Casimir inequalities for the spin-½ Heisenberg diamond chain

Each cell n ∈ ℤ has spins aₙ, bₙ and cₙ of length ½ (ħ = 1), and

H = Σₙ [aₙ·bₙ + aₙ·cₙ + bₙ·aₙ₊₁ + cₙ·aₙ₊₁ + bₙ·cₙ].

Bound the ground-state energy per cell, e, in exact rationals by adding angular momenta.

Bounds are rounded outwards (lower ones down, upper ones up), but a fraction's decimal after ≈ is rounded to the nearest. The gap and percentages come from the printed bounds.

Averaged over n, let x = ⟨aₙ·bₙ + aₙ·cₙ + bₙ·aₙ₊₁ + cₙ·aₙ₊₁⟩/4 and y = ⟨bₙ·cₙ⟩, so that e = 4x + y. A block here is two groups of spins, with one coupling inside each and one between them. The pairs in a group of total length A add up to [A(A + 1) − Σs(s + 1)]/2, and groups of lengths A ≥ B have a scalar product in [−B(A + 1), AB]. A block's lowest level, averaged over its images under the lattice's symmetries, is a linear inequality on the means, and a linear program combines these.

Single bonds give x ≥ −3/4 and y ≥ −3/4, so e ≥ −3 − 3/4 = −15/4 = −3.75.

Blocks of three spins:
- a₁·(b₁ + c₁) ≥ −½×(1 + 1), so x ≥ −1/2 (the last optimum had −3/4).
- (a₁ + b₁ + c₁)² ≥ 3/4 (spin ½ or more) puts its three pairs' sum at or above (3/4 − 3×3/4)/2, so 2x + y ≥ −3/4 (was −9/4).
Then e = 2x + (2x + y) ≥ −1 − 3/4 = −7/4 = −1.75. An optimal point is x = −1/2, y = 1/4.

Blocks of four spins:
- a₂·(b₁ + c₁ + b₂) ≥ −½×(3/2 + 1), so x ≥ −5/12 (was −1/2).
Then e = 2x + (2x + y) ≥ −5/6 − 3/4 = −19/12 ≈ −1.5833. An optimal point is x = −5/12, y = 1/12.

Blocks of five spins:
- a₂·(b₁ + c₁ + b₂ + c₂) ≥ −½×(2 + 1), so x ≥ −3/8 (was −5/12).
Then e = 2x + (2x + y) ≥ −3/4 − 3/4 = −3/2 = −1.5. An optimal point is x = −3/8, y = 0. Such blocks of six gain nothing in x and y alone.

Bring in the uncoupled p = ⟨bₙ·cₙ₊₁ + cₙ·bₙ₊₁⟩/2 and q = ⟨bₙ·bₙ₊₁ + cₙ·cₙ₊₁⟩/2, which must cancel in the end:
- With b₁ + c₁ + b₂ + c₂ of length 0, 1 or 2, 4 a₂·(b₁ + c₁ + b₂ + c₂) + b₁·c₁ + b₁·b₂ + b₁·c₂ + c₁·b₂ + c₁·c₂ + b₂·c₂ is at least 0 − 3/2 = −3/2, −4 − 1/2 = −9/2 or −6 + 3/2 = −9/2, so 8x + y + p + q ≥ −9/4.
- With b₁ + c₁ of length 0 or 1, −2 b₂·(b₁ + c₁) + b₁·c₁ is at least 0 − 3/4 = −3/4 or −1 + 1/4 = −3/4, so y − 2p − 2q ≥ −3/4.
Then e = (2/5)(2x + y) + (2/5)(8x + y + p + q) + (1/5)(y − 2p − 2q) ≥ −3/10 − 9/10 − 3/20 = −27/20 = −1.35. An optimal point is x = −3/10, y = −3/20, p = 1/4, q = 1/20.

All two-group blocks of up to six among seven consecutive spins (ordered a₁, b₁, c₁, a₂, …), with 9 unknowns, stay at −27/20. The uncoupled p and q were picked with hindsight, by trying subsets of the means in this program's certificate.

From above, take products of blocks in which two groups at full length are coupled to their least total spin. The projection theorem gives the moments, and a bond between blocks has their product. Periods of 1, 2 and 3 cells were searched.
- Single spins, repeated every cell: point a₁ up and b₁, c₁ down. Then x = −1/4 and y = 1/4, so e ≤ −3/4 = −0.75.
- Pairs, repeated every two cells: couple a₁ with b₁ to a singlet, so that ⟨a₁·b₁⟩ = −3/4; likewise c₁ with a₂; likewise b₂ with c₂. Then x = (−2×3/4 + 6×0)/8 = −3/16 and y = (0 − 3/4)/2 = −3/8, so e ≤ −9/8 = −1.125.
- Up to five spins, repeated every two cells: couple a₁ + a₂ (spin 1) with b₁ + c₁ (spin 1) to a singlet, so that, for example, ⟨a₁·b₁⟩ = −1/2; couple b₂ with c₂ to a singlet, so that ⟨b₂·c₂⟩ = −3/4. Then x = (−4×1/2 + 4×0)/8 = −1/4 and y = (1/4 − 3/4)/2 = −1/4, so e ≤ −5/4 = −1.25.

Numerically, locally translation-invariant density matrices on 11 spins certify e ≥ −1.25001 (1 s for the best cluster tried), and a matrix-product state of bond dimension 4 certifies e ≤ −1.24999 (0.2 s). The gap between the rational bounds −27/20 and −5/4 is 0.100, about 8.0% of |e| ≈ 1.25. The last block state's energy is within 0.00001 of e.

The matrix-product state has x = −0.250, y = −0.250, p = 0.000 and q = 0.000 (uncertified). Its excess over −27/20 is the sum of each inequality's slack times its multiplier:

inequality | slack | multiplier | product
2x + y ≥ −3/4 | 0.000 | 2/5 | 0.000
8x + y + p + q ≥ −9/4 | 0.000 | 2/5 | 0.000
y − 2p − 2q ≥ −3/4 | 0.500 | 1/5 | 0.100

These products, from the rounded means, add up to 0.100.

With coupling J on the y bonds, e = 4x + Jy. Leaving out the uncoupled pairs, the inequalities above give:

J | optimal x, y | e ≥
0 to 2 | −3/8, 0 | −3/2
2 to 4 | 0, −3/4 | −(3/4)J